A copper complex with 11 nuclei, in a field

An electron spin 1/2 has H = 100 Sᶻ + Σ A S·I (model values, MHz) with 1 × ⁶³Cu (I = 3/2, A = 15), 8 × ³¹P (I = 1/2, A = 10) and 2 × ³⁵Cl (I = 3/2, A = 1). Bound the lowest energy E at M = Sᶻ + Σ Iᶻ = −5, 0 and 6.

Bounds are rounded outwards (lower ones down, upper ones up), and the pieces' minima and the coefficients in Hψ/ψ are rounded down. Gains and percentages come from the printed bounds.

A star of bonds has no sign problem, so by Perron–Frobenius each group's total spin K is maximal in the lowest state, K = (3/2, 4, 3). Give each a piece A S·K + βSᶻ − μm, with m = Sᶻ + Kᶻ. These sum to H − μM if Σβ = 100 + 2μ, and then E ≥ μM + the sum of their minima. Their lower Breit–Rabi levels are −A/4 − μm − ½√(A²(K+½)² + 2Aβm + β²), or AK/2 ± β/2 − μm in the stretched states m = ±(K+½). With μ = 0, β = (55, 41, 4) gives E ≥ −41.083 − 43.047 − 3.724 = −87.854 at every M.

Barta's bound is E ≥ min Hψ/ψ for any ψ > 0, with the off-diagonal elements made negative. View a group as 2K qubits with n up, and take ψ = Π zⁿ. To the diagonal energy, flip-flops add −Σ|A|z(2K − n)/2 with the electron up, and −Σ|A|n/(2z) with it down.

M = −5. The basis state Sᶻ = −1/2, Kᶻ = (3/2, −3, −3) gives E ≤ −(100 + 15×3/2 − 10×3 − 1×3)/2 = −44.75. With μ = −5.3 the minima are:
  A = 15, β = 31.4, at m = 0: −3.75 − ½√(30² + 31.4²) ≥ −25.464
  A = 10, β = 60, at m = −3/2: −2.5 − 7.95 − ½√(45² − 1800 + 60²) ≥ −41.374
  A = 1, β = −2, at m = −5/2: −0.25 − 13.25 − ½√(3.5² + 10 + 2²) ≥ −16.062
So E ≥ −25.464 − 41.374 − 16.062 + 26.5 = −56.4. With z = (2.1, 0.82, 0.047), Hψ/ψ is at least:
  electron up, Σn = 3: −62.941 + 23.25n₁ + 9.1n₂ + 0.523n₃, least at (0, 0, 3): −61.372
  electron down, Σn = 4: −17.25 − 11.072n₁ − 11.098n₂ − 11.139n₃, least at (0, 0, 4): −61.806
So E ≥ −61.806 by Barta. Diagonalizing 24 states certifies [−53.0511, −53.0510], with ⟨Kᶻ⟩ ≈ (0.31, −1.92, −3.00).

M = 0. The basis state Sᶻ = −1/2, Kᶻ = (3/2, 2, −3) gives E ≤ −(100 + 15×3/2 + 10×2 − 1×3)/2 = −69.75. With μ = −3.4 the minima are:
  A = 15, β = 32, at m = 1: −3.75 + 3.4 − ½√(30² + 960 + 32²) ≥ −27.202
  A = 10, β = 61, at m = 3/2: −2.5 + 5.1 − ½√(45² + 1830 + 61²) ≥ −40.921
  A = 1, β = 0.2, at m = −7/2 (stretched): 1.5 − 0.1 − 11.9 ≥ −10.500
So E ≥ −27.202 − 40.921 − 10.500 = −78.623. With z = (2.3, 2.3, 1), Hψ/ψ is at least:
  electron up, Σn = 8: −129.5 + 24.75n₁ + 16.5n₂ + n₃, least at (0, 2, 6): −90.5
  electron down, Σn = 9: −17.25 − 10.761n₁ − 7.174n₂ − n₃, least at (3, 6, 0): −92.577
So E ≥ −92.577 by Barta. Diagonalizing 54 states certifies [−75.1488, −75.1487], with ⟨Kᶻ⟩ ≈ (1.24, 2.21, −3.00).

M = 6. The basis state Sᶻ = −1/2, Kᶻ = (3/2, 4, 1) gives E ≤ −(100 + 15×3/2 + 10×4 + 1×1)/2 = −81.75. With μ = −0.4 the minima are:
  A = 15, β = 53.2, at m = 1: −3.75 + 0.4 − ½√(30² + 1596 + 53.2²) ≥ −39.841
  A = 10, β = 39, at m = 7/2: −2.5 + 1.4 − ½√(45² + 2730 + 39²) ≥ −40.711
  A = 1, β = 7, at m = 3/2: −0.25 + 0.6 − ½√(3.5² + 21 + 7²) ≥ −4.185
So E ≥ −39.841 − 40.711 − 4.185 − 2.4 = −87.137. With z = (6.6, 10, 110), Hψ/ψ is at least:
  electron up, Σn = 14: −861.25 + 57n₁ + 55n₂ + 55.5n₃, least at (0, 8, 6): −88.25
  electron down, Σn = 15: −17.25 − 8.637n₁ − 5.5n₂ − 0.505n₃, least at (3, 8, 4): −89.181
So E ≥ −89.181 by Barta. Diagonalizing 16 states certifies [−84.08809, −84.08808], with ⟨Kᶻ⟩ ≈ (1.49, 3.99, 1.00).

Each bound's distance from the upper end of E's enclosure, relative to that end's gain below the basis state. The last two bounds optimize a log ψ that is quadratic in the n's:
M | gain | pieces | Barta | quadratic, lower | quadratic, upper
−5 | 8.301 | 40% | 105% | −53.19 (1.7%) | −53.0485 (0.030%)
0 | 5.3987 | 64% | 323% | −75.42 (5.0%) | −75.1471 (0.030%)
6 | 2.33808 | 130% | 218% | −84.177 (3.8%) | −84.08806 (<0.01%)